Raising a lower bound a few operators at a time: 6 electrons in 5 orbitals of the anion C=NN[CH-]C with its H6–C1–N2–N3 dihedral at 80°

The anion C₃H₇N₂⁻ (SMILES C=NN[CH-]C, with its heavy atoms numbered from the left), turned about its C1–N2 bond so that the dihedral H6–C1–N2–N3 is 80° (from 2°). Bond lengths in Å: C1–N2, N2–N3 1.30; C1–H6 1.10. We keep 6 electrons in 5 localized RHF/6-31G orbitals, and freeze the other 34. Filled in the mean field: 1 = σ(C1–H6), 2 = π(N2–N3), 3 = p(C1). Empty: 4 = π*(C1–N2–N3), 5 = σ*(C1–H6).

Let a_p and b_p remove an up and a down electron from orbital p, and E_pq = a_p†a_q + b_p†b_q. Then H = Σ h_pq E_pq + ½ Σ (pq|rs) (E_pq E_rs − δ_qr E_ps) is defined by these rounded integrals, with h_pq = h_qp and (pq|rs) = (qp|rs) = (rs|pq). Any others are set to zero. That can drop small repulsion integrals. With that and the rounding, this H is only a model of the active space. Energies are in millihartree.
h11 = −2377, h22 = −1847, h33 = −1930, h44 = −1544, h55 = −1525, h12 = 26, h13 = 17, h14 = 25, h15 = −218, h23 = −71, h24 = 87, h25 = 15, h34 = −92, h35 = −12, h45 = −38
(11|11) = 661, (11|22) = 225, (11|33) = 427, (11|44) = 283, (11|55) = 626, (22|22) = 531, (22|33) = 281, (22|44) = 459, (22|55) = 228, (33|33) = 475, (33|44) = 350, (33|55) = 431, (44|44) = 496, (44|55) = 290, (55|55) = 638
(12|12) = 3, (13|13) = 36, (14|14) = 12, (15|15) = 153, (23|23) = 16, (24|24) = 120, (25|25) = 3, (34|34) = 63, (35|35) = 22, (45|45) = 8
(11|12) = 18, (11|13) = 6, (11|14) = −35, (11|15) = 3, (11|24) = −37, (11|25) = −18, (11|34) = 75, (11|45) = −15, (22|12) = −10, (22|13) = −3, (22|14) = 19, (22|15) = 27, (22|23) = −4, (22|24) = 63, (22|25) = 21, (22|34) = −73, (22|35) = 2, (22|45) = 2, (33|12) = −3, (33|14) = −8, (33|15) = 91, (33|23) = 8, (33|24) = −47, (33|25) = −4, (33|34) = 62, (33|35) = 5, (33|45) = −15, (44|12) = −14, (44|13) = −10, (44|14) = 17, (44|15) = 51, (44|23) = 23, (44|24) = −30, (44|25) = 15, (44|34) = −61, (44|35) = 2, (44|45) = −9, (55|12) = 16, (55|13) = 6, (55|14) = −31, (55|24) = −39, (55|25) = −19, (55|34) = 75, (55|35) = 2, (55|45) = −16
(12|13) = −2, (12|14) = −5, (12|15) = −9, (12|23) = −4, (12|24) = 8, (12|34) = 7, (12|35) = −2, (13|14) = 14, (13|23) = −2, (13|24) = 8, (13|25) = −2, (13|34) = 3, (13|35) = 23, (13|45) = 12, (14|23) = 4, (14|24) = −3, (14|25) = 2, (14|34) = −14, (14|35) = 10, (14|45) = 6, (15|24) = −11, (15|25) = 8, (15|34) = 25, (15|35) = 7, (15|45) = −12, (23|24) = −39, (23|34) = −12, (23|45) = −3, (24|25) = 5, (24|34) = 3, (24|45) = 12, (25|34) = −8, (34|45) = −4, (35|45) = 10

E₀ is the lowest energy of this finite-basis H for 6 electrons with total spin 0. ⟨H⟩ is linear in the moments γ_pq = ⟨E_pq⟩ and Γ(pq|rs) = ⟨E_pq E_rs⟩ − δ_qr γ_ps, the spin-free one- and two-electron reduced density matrices (RDMs). As H is real, we can take the state to be real, with γ_pq = γ_qp and Γ(pq|rs) = Γ(rs|pq) = Γ(qp|sr). Minimizing ⟨H⟩ over all values of the moments that meet a chosen set of necessary conditions is a semidefinite program, and gives a lower bound (the variational 2-RDM method, or bootstrap).

Our operators are the excitations E_pq, the triplet excitations M_pq = √6 b_p†a_q, the singlet pairs S_pq = b_q a_p + b_p a_q, the triplet pairs T_pq = √6 a_q a_p, the hole pairs S† and T†, and c_p = √2 a_p and c†. The square roots only clear fractions. Averaging a state over all directions of its spin leaves γ and Γ unchanged, so we always do so, for trial states too. Then γ and Γ determine the averages of our operators' products. Normal ordering gives
⟨E_pq†E_rs⟩ = δ_pr γ_qs + Γ(qp|rs)
⟨S_pq†S_rs⟩ = Γ(pr|qs) + Γ(ps|qr)

The N-representability conditions that we impose are:
- Sum rules, two for the number of electrons and one for the total spin: Σ γ_pp = 6, Σ_r Γ(pq|rr) = 5γ_pq and Σ_r Γ(pr|rq) = −γ_pq.
- Box bounds: 0 ≤ γ_pp ≤ 2, 0 ≤ Γ(pp|qq) ≤ 4, and any other γ is within ±1 and Γ within ±2.
- ⟨A†A⟩ ≥ 0 for each single operator A above.
- The square O†O has ⟨O†O⟩ ≥ 0 for every real combination O of the operators in a chosen basis, so that their moment matrix ⟨A†B⟩ is positive semidefinite. It has a block for each type of operator, and the constant 1 counts as type E. Complete blocks give the P (S, T), Q (S†, T†) and G (E, M) conditions.

This H is small enough to diagonalize, so we do that first. To make a trial state, we take the main kets of the exact lowest state, and optimize and round their amplitudes. This trial state, which we don't normalize, gives an upper bound. In its kets, pq creates the singlet pair a_p†b_q† + a_q†b_p†, and pp creates a_p†b_p†.
ψ = 500|11 22 33⟩ − 62|11 33 44⟩ − 44|22 33 55⟩ − 41|11 22 44⟩ − 8|11 22 55⟩ − 8|11 24 33⟩ − 7|11 22 34⟩ − 6|11 33 45⟩ + 6|13 22 45⟩ − 5|11 22 45⟩ + 5|33 44 55⟩ + 4|11 25 34⟩ − 4|13 22 44⟩ + 4|13 22 55⟩ − 4|15 22 34⟩ + 4|22 44 55⟩ + 3|12 33 55⟩ + 3|15 24 33⟩ − 2|11 25 33⟩ − 2|15 22 44⟩ + 2|15 33 44⟩ − 2|22 33 45⟩
Its energy is U ≈ −7055.337, and its correlation energy, counted from its first ket, is 36. The orbitals hold 1.98, 1.97, 1.98, 0.05 and 0.02 electrons. By the gap we mean U minus the lower bound, and by a gain or loss a rise or fall of the lower bound. We also solve with complete blocks beforehand, and use that bound and E₀ to judge our progress and decide when to stop.

We start with these operators in the basis:
Complete blocks: M, S†, T†
The bound is then −7074.53.

At each step we look for single operators or small groups that would rule out the current minimizer, and shortlist them, mainly by cheap estimates that use ψ. We try each candidate by solving again, and keep the one that raises the bound most per operator. Those that we show or work through are picked afterwards: the winner, and a sample that favours large gains and violations. Choices are made before rounding, and ties or very near ties are broken arbitrarily. Gains, losses and computed bounds follow from the rounded gaps, so a very small gain or loss shows as zero. Moments, matrix entries, weights and other diagnostics are each rounded from unrounded values, so they can disagree in the last digits, or show as zero when small. Numbers are computed in floating point unless they are called proved. Proved bounds are rounded outwards, and the windows between them come from the printed numbers, as do percentages. By the minimizer we mean the optimal moments, taken near their analytic centre if they aren't unique.

The dual solution is a certificate: it writes ⟨H⟩ as the bound plus nonnegative terms, such as weighted squares. A term's slack is its value in ψ, so the slacks add up to the gap and show where the bound, or ψ, falls short. In a tight certificate, an operator's square can therefore have a large weight only if the operator nearly annihilates ψ. A certificate's split into squares isn't unique, so squares that we quote in different places can come from different splits.

Step 1. The gap is 19.19. We try 8 candidates, and show 7.
Terms with most slack, taking at most one from each block: the square of M45 − 0.29 M35 − 0.27 M44 − 0.21 M55 + … with weight 91 has 5.2; the square of T12† − 0.97 T13† + 0.61 T23† − 0.26 T14† + … with weight 27 has 3.8.
(a) The minimizer has Γ(15|34) = −0.40 (−0.05 in ψ; coefficient 50 in ⟨H⟩, counting every term with this moment). For A = E15, B = E34, C = E43 and D = E51,
⟨A†A⟩ = γ55 + Γ(15|51) = 0.04
⟨A†B⟩ = Γ(15|43) = 0.00, ⟨B†B⟩ = γ44 + Γ(34|43) = 0.03
⟨A†C⟩ = Γ(15|34) = −0.40, ⟨B†C⟩ = Γ(34|34) = −0.21, ⟨C†C⟩ = γ33 + Γ(34|43) = 1.94
⟨A†D⟩ = Γ(15|15) = −0.27, ⟨B†D⟩ = Γ(15|34) = −0.40, ⟨C†D⟩ = Γ(15|43) = 0.00, ⟨D†D⟩ = γ11 + Γ(15|51) = 1.96
So O = A + B + 0.3C + 0.3D has ⟨O†O⟩ = −0.35, against 0.14 in ψ.
Adding E15, E34, E43 and E51 gains 6.20.
(b) The minimizer has Γ(15|34) = −0.40 (−0.05 in ψ; coefficient 50 in ⟨H⟩), γ11 = 1.96, γ44 = 0.06, γ55 = 0.04, Γ(15|15) = −0.27, Γ(15|43) = −0.001, Γ(15|51) = 0.00 and Γ(34|43) = −0.03. For O = E34 + 0.6 E15 + 0.3 E51,
⟨O†O⟩ = [γ44 + Γ(34|43)] + 0.36[γ55 + Γ(15|51)] + 0.09[γ11 + Γ(15|51)] + 1.2Γ(15|43) + 0.6Γ(15|34) + 0.36Γ(15|15) = 0.030 + 0.014 + 0.176 − 0.001 − 0.240 − 0.097 = −0.118, against 0.12 in ψ.
Adding E15, E34 and E51 gains 3.81.
Gains from other candidates: E11, E22, E44 and E55 → 0.11; E15, E24 and E42 → 0.98; E15 and E43 → 0.85; E15, E43 and E51 → 4.64; S11 and S55 → 0.34.
We keep E15, E34, E43 and E51. To see why E15 and E51 go together, note that E15|22 33 55⟩ = E51|11 22 33⟩. These kets have amplitudes −44 and 500 in ψ, so they cancel in E15 + 0.088 E51. Its square averages to 0.0022 in ψ, against 0.017 for E15 alone. The new certificate has E51 in the square of E15 + 0.51 E34 + 0.15 E51 + 0.09 E43, with weight 87, and its cross terms with E51 supply 13 of the coefficient 50 of Γ(15|34) in ⟨H⟩.

Step 2. The gap is 12.99. We try 26 candidates, and show 6.
Terms with most slack: the square of M45 − 0.29 M35 + 0.24 M31 − 0.23 M44 + … with weight 89 has 4.3; the square of T12† + 0.39 T23† + 0.11 T25† − 0.11 T34† + … with weight 59 has 1.9; the square of S11† + 0.18 S33† + 0.14 S55† − 0.13 S15† + … with weight 169 has 1.6.
(a) The minimizer has Γ(15|24) = 0.24 (0.02 in ψ; coefficient −22 in ⟨H⟩), Γ(15|15) = −0.25 (−0.17 in ψ; coefficient 153 in ⟨H⟩), Γ(15|42) = 0.011 (−0.005 in ψ; coefficient −22 in ⟨H⟩), γ11 = 1.96, γ44 = 0.061, γ55 = 0.041, Γ(15|51) = −0.004 and Γ(24|42) = −0.024. For O = E15 − E24 + 0.2 E51,
⟨O†O⟩ = [γ55 + Γ(15|51)] + [γ44 + Γ(24|42)] + 0.04[γ11 + Γ(15|51)] − 2Γ(15|42) + 0.4Γ(15|15) − 0.4Γ(15|24) = 0.037 + 0.037 + 0.078 − 0.022 − 0.100 − 0.096 = −0.066, against 0.059 in ψ.
Adding E24 gains 1.80.
(b) The minimizer has Γ(11|11) = 1.96 and Γ(55|55) = 0.012. For O = S55 + 0.1 S11,
⟨O†O⟩ = 2Γ(55|55) + 0.02Γ(11|11) + 0.4Γ(15|15) = 0.024 + 0.039 − 0.100 = −0.037, against 0.0024 in ψ.
Adding S11 and S55 gains 1.40.
(c) The minimizer has γ22 = 1.96. For O = E15 − 0.1 E42 + 0.1 E51,
⟨O†O⟩ = [γ55 + Γ(15|51)] + 0.01[γ22 + Γ(24|42)] + 0.01[γ11 + Γ(15|51)] − 0.2Γ(15|24) + 0.2Γ(15|15) − 0.02Γ(15|42) = 0.037 + 0.019 + 0.020 − 0.048 − 0.050 + 0.000 = −0.022, against 0.017 in ψ.
Adding E42 gains 2.05.
Gains from other candidates: E24 and E42 → 3.11; E35 → 0.09; S11, S15 and S55 → 1.67.
We keep E42, which moves an electron from π(N2–N3) to π*(C1–N2–N3).

Step 3. The gap is 10.94. We try 24 candidates, and show 7.
Slack in each block or other part of the certificate, leaving out any that rounds to zero: E 1.3, M 6.4, S† 2.2, T† 1.0.
(a) The minimizer has Γ(15|55) = 0.0078 (0.000 in ψ; coefficient 0 in ⟨H⟩), Γ(55|55) = 0.004 (0.016 in ψ), Γ(11|55) = 0.013 and Γ(15|51) = −0.006. For O = S15 − S55,
⟨O†O⟩ = [Γ(11|55) + Γ(15|51)] + 2Γ(55|55) − 4Γ(15|55) = 0.0070 + 0.0080 − 0.0312 = −0.0162, against 0.035 in ψ.
Adding S15 and S55 gains 0.08.
(b) The minimizer has Γ(44|44) = 0.020 (0.043 in ψ), Γ(22|22) = 1.96 and Γ(24|24) = −0.246. For O = S44 + 0.1 S22,
⟨O†O⟩ = 2Γ(44|44) + 0.02Γ(22|22) + 0.4Γ(24|24) = 0.040 + 0.039 − 0.098 = −0.019, against 0.030 in ψ.
Adding S22 and S44 gains 0.25.
(c) The minimizer has Γ(15|24) = 0.08 (0.02 in ψ; coefficient −22 in ⟨H⟩) and Γ(15|42) = 0.012 (−0.005 in ψ; coefficient −22 in ⟨H⟩). For A = E15, B = E24, C = E42 and D = E51,
⟨A†A⟩ = γ55 + Γ(15|51) = 0.038
⟨A†B⟩ = Γ(15|42) = 0.012, ⟨B†B⟩ = γ44 + Γ(24|42) = 0.035
⟨A†C⟩ = Γ(15|24) = 0.08, ⟨B†C⟩ = Γ(24|24) = −0.25, ⟨C†C⟩ = γ22 + Γ(24|42) = 1.94
⟨A†D⟩ = Γ(15|15) = −0.25, ⟨B†D⟩ = Γ(15|24) = 0.08, ⟨C†D⟩ = Γ(15|42) = 0.01, ⟨D†D⟩ = γ11 + Γ(15|51) = 1.96
So O = A − B − 0.2C + 0.2D has ⟨O†O⟩ = −0.060, against 0.031 in ψ.
Adding E24 gains 1.06.
Gains from other candidates: E14 → 0.07; E25 → 0.18; E55 → 0.26; S11 and S55 → 2.52.
We keep S11 and S55. Note that S55|22 33 55⟩ = S11|11 22 33⟩. These kets have amplitudes −44 and 500 in ψ, so they cancel in S55 + 0.088 S11. Its square averages to 0.0018 in ψ, against 0.032 for S55 alone. The new certificate has S11 in the square of S55 + 0.1 S11, with weight 90, and its cross terms with S11 supply 37 of the coefficient 153 of Γ(15|15) in ⟨H⟩.

In tables, O combines the new operators, and perhaps some already in the basis, so that its square has a negative average at the minimizer.

Step 4. The gap is 8.42. We try 35 candidates, and show 6.
The off-diagonal moments that lower the minimizer's energy most, relative to ψ, are Γ(11|34) = −0.10 (−0.05 in ψ; coefficient 150 in ⟨H⟩), Γ(15|15) = −0.204 (−0.174 in ψ; coefficient 153 in ⟨H⟩) and Γ(33|34) = −0.052 (−0.027 in ψ; coefficient 124 in ⟨H⟩).
add | O | ⟨O†O⟩ | in ψ | gain
E14 | E15 − 0.3 E14 + 0.1 E51 − 0.05 E42 + 0.05 E43 | −0.0016 | 0.0044 | 0.21
E24 | E15 − E24 − 0.2 E42 + 0.1 E51 | −0.068 | 0.011 | 1.09
S15 | S55 − 0.8 S15 + 0.1 S11 | −0.017 | 0.0043 | 0.29
S22, S33, S44 | S44 + 0.4 S55 + 0.1 S22 + 0.1 S33 | −0.041 | 0.010 | 1.69
S25 | S55 − 0.3 S25 + 0.1 S11 | −0.0022 | 0.0041 | 0.11
S44 | S55 + 0.2 S44 + 0.1 S11 | −0.0022 | 0.0077 | 0.09
We keep E24, which moves an electron from π*(C1–N2–N3) to π(N2–N3). Since E24 puts an electron into the nearly full π(N2–N3), it nearly annihilates ψ, and its square averages to only 0.032 there. The new certificate has E24 in the square of E15 + 0.21 E34 − 0.17 E24 + 0.12 E51 + …, with weight 154, and its cross terms with E24 supply −6.1 of the coefficient −22 of Γ(15|24) in ⟨H⟩.

Step 5. The gap is 7.33. We try 36 candidates, and show 8.
(a) The minimizer has Γ(45|45) = −0.006 (0.002 in ψ; coefficient 8 in ⟨H⟩), Γ(34|34) = −0.195 (−0.16 in ψ; coefficient 63 in ⟨H⟩), Γ(35|35) = −0.09 (−0.03 in ψ; coefficient 22 in ⟨H⟩), Γ(22|22) = 1.96, Γ(23|23) = 0.03, Γ(24|24) = −0.247, Γ(25|25) = −0.01, Γ(33|33) = 1.96, Γ(44|44) = 0.039 and Γ(55|55) = 0.020. For O = S44 + 0.5 S55 + 0.1 S22 + 0.1 S33,
⟨O†O⟩ = 2Γ(44|44) + 0.5Γ(55|55) + 0.02Γ(22|22) + 0.02Γ(33|33) + 2Γ(45|45) + 0.4Γ(24|24) + 0.4Γ(34|34) + 0.2Γ(25|25) + 0.2Γ(35|35) + 0.04Γ(23|23) = 0.166 (diagonal) − 0.208 (cross terms) = −0.042, against 0.013 in ψ.
Adding S22, S33 and S44 gains 1.56, and separately they gain 0.00, 0.41 and 0.07.
(b) The minimizer has Γ(24|35) = −0.08 (−0.02 in ψ; coefficient 0 in ⟨H⟩) and Γ(24|53) = −0.007 (0.002 in ψ; coefficient 0 in ⟨H⟩). For A = E24, B = E35 and C = E42,
⟨A†A⟩ = γ44 + Γ(24|42) = 0.036
⟨A†B⟩ = Γ(24|53) = −0.007, ⟨B†B⟩ = γ55 + Γ(35|53) = 0.010
⟨A†C⟩ = Γ(24|24) = −0.247, ⟨B†C⟩ = Γ(24|35) = −0.077, ⟨C†C⟩ = γ22 + Γ(24|42) = 1.94
So O = A + 0.9B + 0.2C has ⟨O†O⟩ = −0.017, against 0.012 in ψ.
Adding E35 gains 0.38.
Gains from other candidates: E35 and E53 → 0.69; E53 → 0.06; S13 → 0.18; S25 → 0.10; S33 → 0.41; S34 → 0.04.
We keep S22, S33 and S44.

Step 6. The gap is 5.77. We try 34 candidates, and show 9.
add | O | ⟨O†O⟩ | in ψ | gain
E11, E14, E22, E25 | E25 − 0.8 E34 + 0.4 E14 − 0.14 E43 − 0.1 E11 + 0.1 E22 | −0.013 | 0.0089 | 1.01
E14 | E15 − 0.5 E14 + 0.3 E34 + 0.1 E43 + 0.1 E51 − 0.03 E42 | −0.0027 | 0.0051 | 0.20
E25 | E25 − 0.6 E34 − 0.1 E43 | −0.0070 | 0.0037 | 0.12
E35 | E24 + E35 + 0.16 E42 | −0.013 | 0.0045 | 0.20
E52 | E15 − 0.5 E34 + 0.2 E24 + 0.07 E51 + 0.04 E52 | −0.00094 | 0.0022 | 0.03
E55 | E15 + 0.1 E51 − 0.1 E55 + 0.05 E43 − 0.02 E42 | −0.00024 | 0.0022 | 0.06
S12 | S55 + 0.1 S11 + 0.03 S12 + 0.02 S33 | −0.0016 | 0.0019 | 0.11
S13 | S44 + 0.13 S22 + 0.1 S33 − 0.04 S13 | −0.0027 | 0.0051 | 0.24
S13, S34 | S44 − 0.3 S34 + 0.12 S22 + 0.1 S33 − 0.04 S13 | −0.0058 | 0.0087 | 0.42
We keep E11, E14, E22 and E25.

Step 7. The gap is 4.76. We try 32 candidates, and show 10.
Terms with most slack: the square of M45 − 0.62 M35 + 0.51 M15 + 0.32 M31 + … with weight 22 has 1.2; the square of S13† + 0.62 S35† + 0.57 S14† + 0.37 S15† + … with weight 57 has 0.6.
add | O | ⟨O†O⟩ | in ψ | gain
E33 | E15 − 0.15 E22 + 0.15 E33 + 0.1 E51 + 0.04 E43 − 0.02 E42 | −0.0020 | 0.0024 | 0.18
E33, E44, E55 | E11 + E55 − 0.6 E44 − 0.5 E22 − 0.5 E33 | −0.013 | 0.0055 | 1.23
E44, E54, E55 | E55 + 0.7 E11 − 0.7 E22 − 0.6 E44 + 0.4 E34 − 0.2 E54 | −0.0047 | 0.016 | 0.99
E44, E55 | E55 + 0.9 E34 + 0.74 E11 − 0.7 E22 − 0.7 E44 + 0.1 E43 | −0.0088 | 0.024 | 0.73
S13 | S44 + 0.12 S22 + 0.1 S33 − 0.04 S13 | −0.0027 | 0.0049 | 0.23
S13, S34, S45 | S44 − 0.3 S45 − 0.2 S34 + 0.12 S22 + 0.1 S33 − 0.06 S13 | −0.0067 | 0.0085 | 0.42
S15 | S15 − S55 − 0.1 S11 | −0.0059 | 0.0055 | 0.15
S23 | S44 + 0.12 S22 + 0.09 S33 − 0.02 S23 | −0.00078 | 0.0037 | 0.03
S25 | S55 − 0.16 S25 + 0.1 S11 + 0.03 S33 | −0.00050 | 0.0028 | 0.04
S34 | S44 − 0.3 S34 + 0.12 S22 + 0.08 S33 | −0.0029 | 0.0057 | 0.15
We keep E33, E44 and E55. The sum E22 + E33 + E44 counts the electrons in π(N2–N3), p(C1) and π*(C1–N2–N3) together, and that number fluctuates much less than its parts: its variance is 0.0021 in ψ, against 0.030 for E33 alone. The new certificate has E33 in the square of E15 − 0.53 E11 − 0.52 E55 − 0.49 E34 + 0.34 E44 + 0.27 E22 + 0.25 E33 + …, with weight 120, and its cross terms with E33 supply −29 of the coefficient −184 of γ34 in ⟨H⟩.

Step 8. The gap is 3.53. We try 27 candidates, and show 8.
Terms with most slack: the square of M11 − 0.83 M15 − 0.65 M45 + 0.63 M44 + … with weight 15 has 0.6; the square of S15† + 0.89 S13† + 0.87 S35† + 0.85 S14† + … with weight 23 has 0.5; the square of E34 + 0.82 E55 + 0.81 E11 − 0.65 E25 + … with weight 52 has 0.39.
add | O | ⟨O†O⟩ | in ψ | gain
E32 | E15 + 0.16 E24 − 0.13 E14 + 0.13 E32 + 0.087 E51 + 0.04 E43 | −0.000054 | 0.0011 | 0.01
E35 | E24 + 0.6 E35 + 0.14 E42 + 0.02 E11 | −0.0027 | 0.0017 | 0.06
E52 | E15 + 0.3 E25 − 0.3 E34 + 0.1 E24 + 0.08 E51 + 0.03 E52 | −0.00085 | 0.0011 | 0.17
E54 | E11 + E55 − 0.6 E22 − 0.6 E44 − 0.4 E33 − 0.3 E54 | −0.0027 | 0.0048 | 0.20
S13 | S55 − 0.5 S44 + 0.09 S11 − 0.06 S22 + 0.04 S13 | −0.0036 | 0.0036 | 0.12
S15 | S44 + 0.5 S15 + 0.12 S22 + 0.09 S33 | −0.0013 | 0.0036 | 0.02
S34 | S55 + 0.4 S34 + 0.1 S11 + 0.05 S33 | −0.0061 | 0.010 | 0.06
S45 | S55 − 0.44 S44 − 0.2 S45 + 0.09 S11 − 0.06 S22 | −0.00037 | 0.0032 | 0.01
We keep E54, which moves an electron from π*(C1–N2–N3) to σ*(C1–H6). Since E54 takes an electron from the nearly empty π*(C1–N2–N3), it nearly annihilates ψ, and its square averages to only 0.047 there.

Step 9. The gap is 3.33. We try 27 candidates, and show 9.
add | O | ⟨O†O⟩ | in ψ | gain
E13, E31, E45 | E31 + E45 − 0.4 E13 | −0.013 | 0.016 | 0.29
E31, E45 | E45 + 0.9 E31 | −0.0080 | 0.014 | 0.18
E35 | E24 + 0.7 E35 + 0.14 E42 | −0.0032 | 0.0026 | 0.10
E52 | E15 + 0.7 E24 − 0.4 E34 + 0.07 E42 + 0.06 E51 + 0.04 E52 | −0.0012 | 0.0016 | 0.18
E53 | E24 + 0.2 E15 + 0.12 E42 + 0.02 E53 + 0.017 E11 | −0.00021 | 0.00092 | 0.05
S13 | S55 − 0.5 S44 + 0.08 S11 − 0.06 S22 + 0.04 S13 | −0.0031 | 0.0038 | 0.11
S14 | S55 − 0.47 S44 − 0.1 S14 + 0.08 S11 − 0.06 S22 | −0.00038 | 0.0042 | 0.01
S24 | S55 − 0.1 S24 + 0.09 S11 + 0.04 S33 | −0.00027 | 0.0035 | 0.00
S34 | S55 + 0.3 S34 + 0.1 S11 + 0.05 S33 | −0.0046 | 0.0081 | 0.05
We keep E52, which moves an electron from π(N2–N3) to σ*(C1–H6).

With 20 operators added, the bound is −7058.49 and the gap is 3.15. We stop here to keep the program small.

Gains from completing one block: E → 1.11; S → 0.33; T → 0.00.
Completing every block, which gives all of P, Q and G, would leave a gap of 1.814. Adding the T1 and T2 conditions as well, ⟨O†O + OO†⟩ ≥ 0 for every cubic O, would leave 0.227.

Every eigenstate is also stationary, with ⟨[H, E_pq]⟩ = 0, which is linear in the same moments.
This is what the most violated of these conditions would have gained at step 2, where the gap was 12.99 and our choice gained 2.05:
condition | value at the minimizer | gain
⟨[H, E12]⟩ = 0 | 0.93 | 0.01
⟨[H, E13]⟩ = 0 | −1.1 | 0.02
⟨[H, E15]⟩ = 0 | 7.2 | 0.02
⟨[H, E23]⟩ = 0 | −4.0 | 0.83
⟨[H, E34]⟩ = 0 | 3.6 | 0.02
Imposing them for all p and q gains 0.94 at that step, 0.15 with the final basis, and 0.000 with complete blocks.

The sum-of-squares certificate for the conditions that we chose, rounded to rational numbers and verified in exact arithmetic, proves E₀ ≥ −7058.49. These are some of its main squares:
weight | operator | slack
390 | E15 − 0.09 E14 + 0.09 E51 − 0.06 E22 + … | 0.23
108 | S22† − 0.23 S34† + 0.14 S44† + 0.11 S23† + … | 0.02
67 | M15 + 0.32 M55 − 0.09 M51 + 0.08 M11 + … | 0.14
61 | E34 + 0.86 E55 + 0.83 E11 − 0.64 E25 + … | 0.33
59 | S11† + 0.28 S12† + 0.25 S33† + 0.22 S34† + … | 0.07
55 | M24 + 0.37 M44 + 0.35 M11 + 0.34 M33 + … | 0.08
Note that S22†|11 33 44⟩ = S44†|11 22 33⟩. These kets have amplitudes −62 and 500 in ψ, so they cancel in S22† + 0.12 S44†. Its square averages to 0.0013 in ψ, against 0.061 for S22† alone.

With the trial state, we have proved −7058.49 ≤ E₀ ≤ −7055.33, a window of 3.16, or 8.8% of ψ's correlation energy. Our earlier diagonalization gave E₀ ≈ −7055.56, so the lower bound is off by 2.93 and the upper by 0.23.